Sums of squares for the gap of a spin-2 chain with a deformed double valence bond

On an infinite chain with the spin-2 states |2⟩, |1⟩, |0⟩, |−1⟩, |−2⟩, Ω has amplitudes ⋯A(s₁)A(s₂)⋯, where
A(2) = [[0,0,3], [0,0,0], [0,0,0]]
A(1) = [[0,2,0], [0,0,−2], [0,0,0]]
A(0) = [[1,0,0], [0,−2,0], [0,0,1]]
A(−1) = [[0,0,0], [−1,0,0], [0,1,0]]
A(−2) = [[0,0,0], [0,0,0], [1,0,0]]
In H = Σhᵢ, each h = P₁ + P₂ + 3P₃ + 3P₄ + P₅ + P₆ acts on 2 adjacent sites. The P's project on the spans of these orthogonal vectors (squared norms in brackets):
P₁: φ₁ = |2,2⟩ (1); φ₂ = |2,1⟩ (1); φ₃ = |1,2⟩ (1); φ₄ = |−1,−2⟩ (1); φ₅ = |−2,−1⟩ (1); φ₆ = |−2,−2⟩ (1)
P₂: φ₇ = |2,0⟩ − |0,2⟩ (2); φ₈ = 2|2,0⟩ + 3|1,1⟩ + 2|0,2⟩ (17)
P₃: φ₉ = 2|2,−1⟩ + 2|1,0⟩ + |0,1⟩ (9); φ₁₀ = 8|2,−1⟩ − |1,0⟩ − 14|0,1⟩ − 18|−1,2⟩ (585)
P₄: φ₁₁ = 2|2,−2⟩ + 3|1,−1⟩ − 3|−1,1⟩ − 2|−2,2⟩ (26); φ₁₂ = |2,−2⟩ + 3|1,−1⟩ + 3|0,0⟩ + 3|−1,1⟩ + |−2,2⟩ (29)
P₅: φ₁₃ = 2|1,−2⟩ + 2|0,−1⟩ − |−2,1⟩ (9); φ₁₄ = |1,−2⟩ − 8|0,−1⟩ − 18|−1,0⟩ − 14|−2,1⟩ (585)
P₆: φ₁₅ = |0,−2⟩ + |−1,−1⟩ (2); φ₁₆ = |0,−2⟩ − |−1,−1⟩ − 2|−2,0⟩ (6)
Bound the bulk gap Δ.

All bounds are rounded outwards (lower ones down, upper ones up). The percentage after “at least” comes from the printed bounds, and is rounded down.

The entries of A(s₁)A(s₂) give the 2-site states that occur in Ω:
(1,1): 3|2,−2⟩ − 2|1,−1⟩ + |0,0⟩
(1,2): 3|2,−1⟩ − 4|1,0⟩ + 2|0,1⟩
(1,3): 3|2,0⟩ − 4|1,1⟩ + 3|0,2⟩
(2,1): −2|1,−2⟩ + 2|0,−1⟩ − |−1,0⟩
(2,2): −2|1,−1⟩ + 4|0,0⟩ − 2|−1,1⟩
(2,3): −2|1,0⟩ + 4|0,1⟩ − 3|−1,2⟩
(3,1): |0,−2⟩ − |−1,−1⟩ + |−2,0⟩
(3,2): |0,−1⟩ − 2|−1,0⟩ + 2|−2,1⟩
(3,3): |0,0⟩ − 2|−1,1⟩ + 3|−2,2⟩
They span 9 of 25 dimensions. Products of length 2 span all 3×3 matrices and 3 sites have exactly 9 zero-energy states. So on any longer stretch those differ only by their end indices, and Ω is the infinite chain's only one.

The transfer map E(X) = ΣA(s)XA(s)ᵀ is [[1,4,9], [1,4,4], [1,1,1]] on X₁₁,X₂₂,X₃₃, [[−2,−4], [−1,−2]] on X₁₂,X₂₃ (likewise transposed) and 1 on X₁₃ (likewise transposed). From (x + 4)²x²(x − 1)²(x³ − 6x² − 8x + 15) = 0 its top eigenvalue is λ = 6.848, with left eigenvector L = diag(1, 2.559, 3.289) and right R = diag(1, 0.7780, 0.3040). The next in modulus is −4, so the correlation length is 1.86.

Upper bound. Superpose, with phases zˣ = e^(ikx), the states in which site x has B in place of A, where B(2) = 0, B(1) = 0, B(0) = 3e₁₂ − 2e₂₃, B(−1) = e₁₁ − 4e₂₂, B(−2) = −3e₂₁ + 2e₃₂ in matrix units eᵢⱼ. A term of H feels only the copies with B under it, and each φ with N ≠ 0 contributes (from unrounded λ, L and R, here and below):
φ | N = ⟨φ|BA + zAB⟩ | weight × tr(N†LNR)/‖φ‖²
φ₄ | −3ze₃₁ | 29.6030
φ₅ | (−2+z)e₃₁ | 16.4461 − 13.1569 cos k
φ₉ | (−6−8z)e₁₃ | 10.1341 + 9.72875 cos k
φ₁₀ | (30+4z)e₁₃ | 1.42813 + 0.374183 cos k
φ₁₁ | (−6−12z)e₁₂ − 6e₂₃ | 19.3909 + 12.9273 cos k
φ₁₂ | (−12−9z)e₁₂ + (9+12z)e₂₃ | 36.2187 + 34.7699 cos k
φ₁₃ | (−6−10z)e₁₁ + (2+8z)e₂₂ + 4e₃₃ | 31.9325 + 20.4127 cos k
φ₁₄ | (6−14z)e₁₁ + (−44−14z)e₂₂ + (56+36z)e₃₃ | 15.2290 + 10.7983 cos k
φ₁₅ | (2+5z)e₂₁ − 2ze₃₂ | 42.2254 + 25.5912 cos k
φ₁₆ | 7ze₂₁ + 8e₃₂ | 48.1967
The sum 250.80 + 101.45 cos k, over λ²tr(LR) = 187.18, is the energy per site: 0.7979 at k = π. Copies 0,1,2,3 sites apart overlap by 2.79, −0.968, 0.743, −0.434, and the Fourier sum of all overlaps is the squared norm per site, 8.299. So Δ ≤ 0.0962. The single mode Σₓe^(ikx)(Oₓ − ⟨O⟩)Ω with O = Sᶻ and k = π gives 0.562. Optimizing B on 1, 2, 3 sites (36, 180, 900 parameters, 5 s) gives Δ ≤ 0.0950, 0.0820, 0.0788 at k = π.

Lower bounds. Let εₘ be the least nonzero level of m consecutive terms with open ends. Terms more than 1 apart commute, so their products are ≥ 0, and ‖h‖ ≤ 3. Squaring the block and adding its translates, as Knabe did, then gives Δ ≥ (mεₘ − 3)/(m − 1), which no length below makes positive. More flexibly, a semidefinite program makes Σᵢⱼhᵢhⱼ/(m − |i − j|) − γΣhᵢ/m + Y⊗1 − 1⊗Y ≥ 0 on the block, where Y acts on the excited states of m − 1 terms, within each class of strings that they connect. Over all translates Y cancels and only distant products are missing, so H² ≥ γH and Δ ≥ γ.
m | largest matrix | εₘ ≥ | unknowns in Y | γ | seconds
2 | 19 | 0.1619 | 21 | fails (≈ −1.1) | 0.03
3 | 85 | 0.1470 | 768 | fails (≈ −0.033) | 0.5
4 | 381 | 0.1278 | – | not run | 0.3

So Δ ≤ 0.0788, and none of these lower bounds is positive. The level ε₄ exceeds Δ by at least 62%. A ring of 6 sites has gap 0.0685 (uncertified).